Second-order bounds on the π population of N1 in cytosine

Cytosine, C₄H₅N₃O, is the planar ring NH–C(O)–N–C(NH₂)–CH–CH, numbered 1 to 6 in that order, with O7 on C2 and N8 on C4. The ring atoms lie on a circle in the yz plane, with z pointing from its centre to N1 and numbers increasing from +z towards +y, and outside bonds are radial (120° angles within substituents). It has N1–C2 = 1.41, C2–N3 = 1.39, N3–C4 = 1.32, C4–C5 = 1.44, C5–C6 = 1.36, C6–N1 = 1.36, C2–O7 = 1.22, C4–N8 = 1.35, N–H = 1.01 and C–H = 1.09 Å. Ĥ is the Coulomb Hamiltonian of 10 π electrons (48 more are frozen) in 8 orbitals: π₁² π₂² π₃² π₄² π₅² of Hartree–Fock (RHF) in cc-pVDZ, and the 3 virtual π combinations closest to the STO-3G space. Its rounded integrals define a finite-basis problem, not the continuum one. Energies are in Eh, with totals counted from E(RHF) = −392.645 Eh. The Fock levels are π₁ −0.616 (28% on N1), π₂ −0.534 (43% on N8), π₃ −0.479 (36% on O7), π₄ −0.377 (41% on N8), π₅ −0.331 (30% on C5), π₆ 0.193 (37% on C6), π₇ 0.269 (38% on C2) and π₈ 0.427 (23% on C4). Percentages are uncertified weights of orbitals on atoms and, below, of vectors in excitations i → a of the RHF determinant (only the largest are listed).

ψ is the lowest of 1176 ¹A′ states (in Cs), and A is the π population of N1, the number of electrons in its atomic orbital. Operators are projected on these states. Atomic orbitals are the valence STO-3G functions, projected on the active orbitals and Löwdin-orthogonalized. Enclose ⟨A⟩ in ψ with a width quadratic in the error of the trial states φ: Ritz vectors in the Hartree–Fock determinant's Krylov spaces. A sharp floor under the second level may be used. Bounds are rounded outwards. Widths are taken from the printed bounds; other table entries, intermediate steps and diagnostics use unrounded values.

As exceptions, shares of the width and ratios quoted in the text come from the printed numbers. The bound s on the sine of φ's angle to ψ is rounded up.

The one-electron matrix of A has the rounded eigenvalues 0 (×7), 1. Filling the unrounded ones from either end with 5 pairs gives A₋ = 0 ≤ A ≤ A₊ = 2. The second ¹A′ level (74% π₅ → π₆), rounded down, is β = 0.205. A verified Cholesky factorization of Ĥ − β plus a rank-one term proves that only ψ lies below it (this step needs the whole matrix, and is not timed below). Let E and a be the means in φ, r = (Ĥ − E)φ, σ = ‖r‖ and f = (A − a)φ. By Temple and Eckart, the sine of φ's angle to ψ is at most s = σ/√(σ² + (β − E)²).

For x ⊥ φ, subtracting [Ĥ, |x⟩⟨φ| − |φ⟩⟨x|] from A leaves ⟨A⟩ unchanged since ψ is an eigenstate (the hypervirial theorem). In φ, the mean becomes a′ = a − 2⟨r, x⟩ and the spread ρ = ‖f − Kx‖, where K is Ĥ − E projected off φ. Splitting ψ along and across φ then puts ⟨A⟩ between a′ ∓ 2sρ + s²(A∓ − a′ ∓ 2σ‖x‖), and solving Kx ≈ f removes the term linear in s.

Krylov 6 has E = −0.0605 and σ = 0.01104, so s = 0.01104/√(0.01104² + 0.2655²) ≈ 0.0416. It has a = 1.65610, ‖f‖ = 0.5051 and ⟨r, f⟩ = −0.000566. On f, K has mean 0.50855 and root mean square 0.53362, so the best multiple is x = (0.50855/0.53362²) f = 1.79 f, with ρ = 0.5051×√(1 − (0.50855/0.53362)²) ≈ 0.153. With x minimizing ρ among m vectors f, Kf, …:
m | ms | ρ | ‖x‖ | a′ | 2sρ | lower | upper
0 | – | 0.505 | 0 | 1.65610 | 0.0420 | 1.611 | 1.699
1 | 7 | 0.153 | 0.902 | 1.65812 | 0.0127 | 1.642 | 1.672
2 | 26 | 0.0912 | 1.02 | 1.65854 | 0.00758 | 1.648 | 1.667
4 | 46 | 0.0354 | 1.12 | 1.65939 | 0.00294 | 1.6535 | 1.6630
8 | 69 | 0.00479 | 1.15 | 1.65992 | 0.000398 | 1.6566 | 1.6610
16 | 100 | 6.50×10⁻⁵ | 1.16 | 1.66002 | 5.40×10⁻⁶ | 1.6571 | 1.6607

At m = 16 the bounds are 1.66002 − 5.40×10⁻⁶ − 0.00173×(1.660 + 0.026) and 1.66002 + 5.40×10⁻⁶ + 0.00173×(0.340 + 0.026). The two terms in ρ are then 0.30% of the width, against 95% at m = 0. The last x is 22% π₅ → π₆, 13% π₄ → π₆ and 13% π₁ → π₆, and its largest contributions to a′ − a are 0.0047 (π₅ → π₆), −0.0013 (π₄ → π₆) and 0.00053 (π₁ → π₆).

Diagonalization gives 1.659986, from which these errors are counted. Each row uses the first m within 15% of its best width (before clipping to A's range), and the last column divides its width by 0.0115, the distance from RHF's 1.6715 to the uncertified true 1.6600 (A₋ or A₊ marks a bound no better than that):
φ | dimension | σ | s | error of a | of the last a′ | width at m = 0 | m used | lower | upper | relative width
RHF | 1 | 0.238 | 0.759 | 0.011 | 0.0032 | 2.0 | 2 | 0.2 | A₊ | 160
Krylov 2 | 2 | 0.0880 | 0.324 | 0.0078 | 0.00063 | 0.83 | 8 | 1.46 | 1.73 | 23
Krylov 4 | 4 | 0.0279 | 0.105 | −0.0016 | −2.3×10⁻⁵ | 0.24 | 8 | 1.639 | 1.666 | 2.3
Krylov 6 | 6 | 0.0110 | 0.0416 | −0.0039 | 3.0×10⁻⁵ | 0.088 | 16 | 1.6571 | 1.6607 | 0.31
Krylov 8 | 8 | 0.00465 | 0.0175 | −0.0025 | 1.3×10⁻⁵ | 0.037 | 16 | 1.65948 | 1.66011 | 0.055
Krylov 12 | 12 | 0.000612 | 0.00231 | −0.00023 | 9.9×10⁻⁸ | 0.0047 | 16 | 1.659976 | 1.659988 | 0.0010

From Krylov 2 to Krylov 12, s falls 140-fold, the plain width 180-fold and the corrected one 22000-fold. The RHF value, 1.6714631, is first excluded by Krylov 4, and Krylov 12 proves that correlation in this space lowers ⟨A⟩ by 0.011475 to 0.011488. Of the uncertified shift, −0.0115, changes of occupation (chiefly π₃ −0.035, π₅ −0.049, π₆ +0.058, π₇ +0.051 and π₈ +0.033) supply −0.0136. The other 0.0021 is off-diagonal, A_pq times the density matrix, with its largest terms from π₅–π₆ (2×0.115×0.0608 ≈ 0.014), π₂–π₆ (2×0.127×(−0.0294) ≈ −0.0075) and π₁–π₈ (2×0.130×(−0.0224) ≈ −0.0058).